Weighted clusters for the spin-1/2 ring-exchange model on the bilayer square lattice, J = (0.4, 1), K = 0.1

Spins 1/2 sit on the infinite bilayer square lattice. Its 2D cell has two sites (A1, A2), and A1(1,0) is A1 shifted by (1,0) cells. Each cell's five bonds form two symmetry classes:
class 1, J₁ = 0.4: A1–A1(1,0), A1–A1(0,1), A2–A2(1,0), A2–A2(0,1) (in a layer, making separate nets)
class 2, J₂ = 1: A1–A2 (rungs, making dimers)
H = Σ J Sᵢ·Sⱼ + K Σ R counts each bond once, with K = 0.1 and ħ = 1. Each cell has a term R on the rings A1–A1(0,1)–A1(1,1)–A1(1,0) and A2–A2(0,1)–A2(1,1)–A2(1,0). It is the cyclic permutation of the four spins plus its inverse. Bound the ground-state energy per site, e.

Bounds are rounded outwards (lower ones down, upper ones up). Unless stated otherwise, gaps and percentages come from the printed numbers.

Let c₁, c₂ be the means of ⟨S·S⟩ over each class and r that of ⟨R⟩ over the rings. Then e = 0.8 c₁ + 0.5 c₂ + 0.1 r. One bond has S·S = −3/4, 1/4 at total spin 0, 1, with levels −0.3, 0.1 in class 1; −0.75, 0.25 in class 2. R lies between −2 and 2. Term by term, e ≥ −2 × 0.3 − (1/2) × 0.75 − 0.2 = −1.1750.

Any state bounds e from above. These repeat a unit along the given cell vectors, perhaps with commuting or disjoint gates on top, so that interval arithmetic can evaluate them on the infinite lattice.
optimized unit | repeated by | e ≤
four unentangled spins | (1,1) (1,−1) | −0.325 + 10⁻⁶
one 16-site cluster | (2,−2) (1,3) | −0.4329
one 16-site cluster joined by four 4-site gates | (2,2) (2,−2) | −0.4460

For Anderson's cluster bound, spread one cell's total couplings, 1.6 for c₁, 1 for c₂ and 0.2 for r, over the matching terms in a cluster, to make an operator W. Averaged over its symmetry copies, ⟨W⟩ = 2e in the ground state, so e ≥ λ/2 for its lowest eigenvalue λ. The weights can be tuned, and other terms added with weights that cancel over equivalent places, since neither changes that average. These are six of 40 clusters tried with tuned weights, each the best trade-off of bound and simplicity in its size range, except II, picked as a weaker contrast:
I, a class-1 bond with five of its eight neighbours: A1, A1(1,0), A1(0,1), A1(0,−1), A1(1,1), A1(1,−1), A2
II, a class-1 square with four of its twelve neighbours: A1, A1(1,0), A1(1,1), A1(0,1), A2, A2(1,0), A2(0,1), A2(1,1)
III, A1 with its five neighbours and three further sites: A1, A1(−1,0), A1(1,0), A1(0,1), A1(0,−1), A2, A2(−1,0), A1(−1,1), A1(−1,−1)
IV, A1 with its five neighbours and five further sites: A1, A1(−1,0), A1(1,0), A1(0,1), A1(0,−1), A2, A2(−1,0), A1(−1,1), A1(−1,−1), A1(1,1), A1(1,−1)
V, A1 with its five neighbours and seven further sites: A1, A1(−1,0), A1(1,0), A1(0,1), A1(0,−1), A2, A2(−1,0), A1(−1,1), A1(−1,−1), A1(1,1), A1(1,−1), A2(0,1), A2(0,−1)
VI, A1 with its five neighbours and eight further sites: A1, A2, A1(1,0), A1(−1,0), A1(0,1), A1(0,−1), A1(1,1), A1(1,−1), A1(−1,1), A1(−1,−1), A2(1,0), A2(−1,0), A2(0,1), A2(0,−1)

The table has certified lower bounds on e, with the number of free weights in brackets. The gap is from a row's best bound to the best trial state's energy, relative to 0.4710, that state's depth below the infinite-temperature energy 0.025.
cluster | sites | bonds by class | equal weights | tuned weights | added pair terms | added four-site terms | gap | seconds
I | 7 | 7+1 | −0.6656 | −0.5397 (3) | −0.5326 (6) | −0.5294 (20) | 18% | 0.1
II | 8 | 8+4 | −0.5681 | none free | none free | none free | 26% | 0.1
III | 9 | 9+2 | −0.5965 | −0.5181 (6) | −0.5072 (16) | −0.4965 (109) | 11% | 1
IV | 11 | 13+2 | −0.6113 | −0.5009 (9) | −0.4912 (25) | not run | 9.6% | 1
V | 13 | 15+4 | −0.5283 | −0.4935 (11) | −0.4831 (37) | not run | 7.9% | 5
VI | 14 | 16+5 | −0.5074 | −0.4885 (3) | −0.4816 (10) | not run | 7.6% | 2
On VI, tuned weights close 31% of the gap from −0.5074 and added pair terms 11%. The 7 sites of I beat the 8 of II by 0.0387.

Number the sites of VI from 1 to 14. Each row's terms share its weight evenly.
for | terms | equal weight | mean in a ground state of that W | tuned weight
c₁ | 1–3, 1–4, 1–5, 1–6 | 0.4 | −0.186 | 1.04
c₁ | 2–11, 2–12, 2–13, 2–14 | 0.4 | −0.247 | 0.31
c₁ | 3–7, 3–8, 4–9, 4–10, 5–7, 5–9, 6–8, 6–10 | 0.8 | −0.266 | 0.25
c₂ | 1–2 | 0.2 | −0.464 | 0.69
c₂ | 3–11, 4–12, 5–13, 6–14 | 0.8 | −0.543 | 0.31
r | 1–5–7–3, 4–9–5–1, 6–1–3–8, 10–4–1–6 | 0.2 | −0.510 | 0.2
Equal weights let c₁ be −0.266 on 3–7 but −0.186 on the equivalent 1–3. Tuning gives these two terms the weights 0.031 and 0.26, and both means become −0.226 in a mixture of the tuned W's lowest states. For total Sᶻ = 0, 1, 2, 3, 4, W's lowest levels are −0.9769, −0.9769, −0.9769, −0.9072, −0.8122, and no other sector goes below the least of them. With these rounded weights, interval Cholesky factorization proves W ≥ −0.9769, so e ≥ −0.4885.

That optimum still tells apart operators that the lattice makes equivalent. Added terms equalize the sets (a), (b) and (c) in turn, each the best of up to four tried, using six of the seven further free weights.
set | added terms | mean just before its turn | weight
(a) | S·S on 1–11, 1–12, 1–13, 1–14 | 0.167 | −0.6
(a) | S·S on 2–3, 2–4, 2–5, 2–6 | 0.178 | 0.41
(a) | S·S on 7–11, 7–13, 8–11, 8–14, 9–12, 9–13, 10–12, 10–14 | 0.191 | 0.19
(b) | S·S on 1–7, 1–8, 1–9, 1–10 | 0.117 | −0.18
(b) | S·S on 3–5, 3–6, 4–5, 4–6 | 0.156 | 0.04
(b) | S·S on 11–13, 11–14, 12–13, 12–14 | 0.165 | 0.14
(c) | S·S on 3–4, 5–6 | 0.145 | −0.1
(c) | S·S on 7–8, 7–9, 8–10, 9–10 | 0.230 | 0.03
(c) | S·S on 11–12, 13–14 | 0.161 | 0.07
The six earlier weights are now 1.14, 0.16, 0.3, 0.78, 0.22, 0.2. With this rounding, W ≥ −0.9636, so e ≥ −0.4818, a gain of 0.0067. With unrounded weights, the three steps bring 47.8%, 31.5% and 20.7% of the gain. The table's −0.4816 comes from a separate certificate, with all ten free weights tuned to seven decimals.

The best lower bound is the table's entry for VI with added pair terms, whose certificate isn't printed. So −0.4816 ≤ e ≤ −0.4460, which is 0.1210 to 0.1566 below the unentangled state's −0.325. Diagonalizing 20 sites with periods (3,−1) (1,3) gives an uncertified −0.4714.
uncertified mean | optimum of cluster VI | best trial state | difference × coefficient in e
c₁ | −0.2124 | −0.1975 | 0.0119
c₂ | −0.5523 | −0.5544 | −0.0011
r | −0.3547 | −0.1082 | 0.0247
The last column adds up to 0.0355, which differs from cluster VI's gap of 0.0356 owing to rounding.

Retuning cluster V, without added terms, at other values of K gives these bounds, beside its uncertified means:
K | e ≥ | c₁ | c₂ | r
−0.5 | −0.9792 | 0.24 | −0.41 | 1.93
−0.3 | −0.6418 | −0.15 | −0.39 | 1.10
−0.1 | −0.5012 | −0.29 | −0.46 | 0.40
0.3 | −0.6426 | −0.16 | −0.37 | −1.10
0.5 | −0.8844 | −0.15 | −0.23 | −1.30
0.9 | −1.4365 | −0.14 | −0.10 | −1.41
Used as a trial state at another K, the original ground state has energy e + (r)(K − 0.1), which can't be below that row's bound. Since e ≤ −0.4460, K = 0.3 gives r ≥ (−0.6426 + 0.4460)/0.2 ≥ −0.983 and K = −0.1 gives r ≤ (−0.5012 + 0.4460)/(−0.2) ≤ 0.276.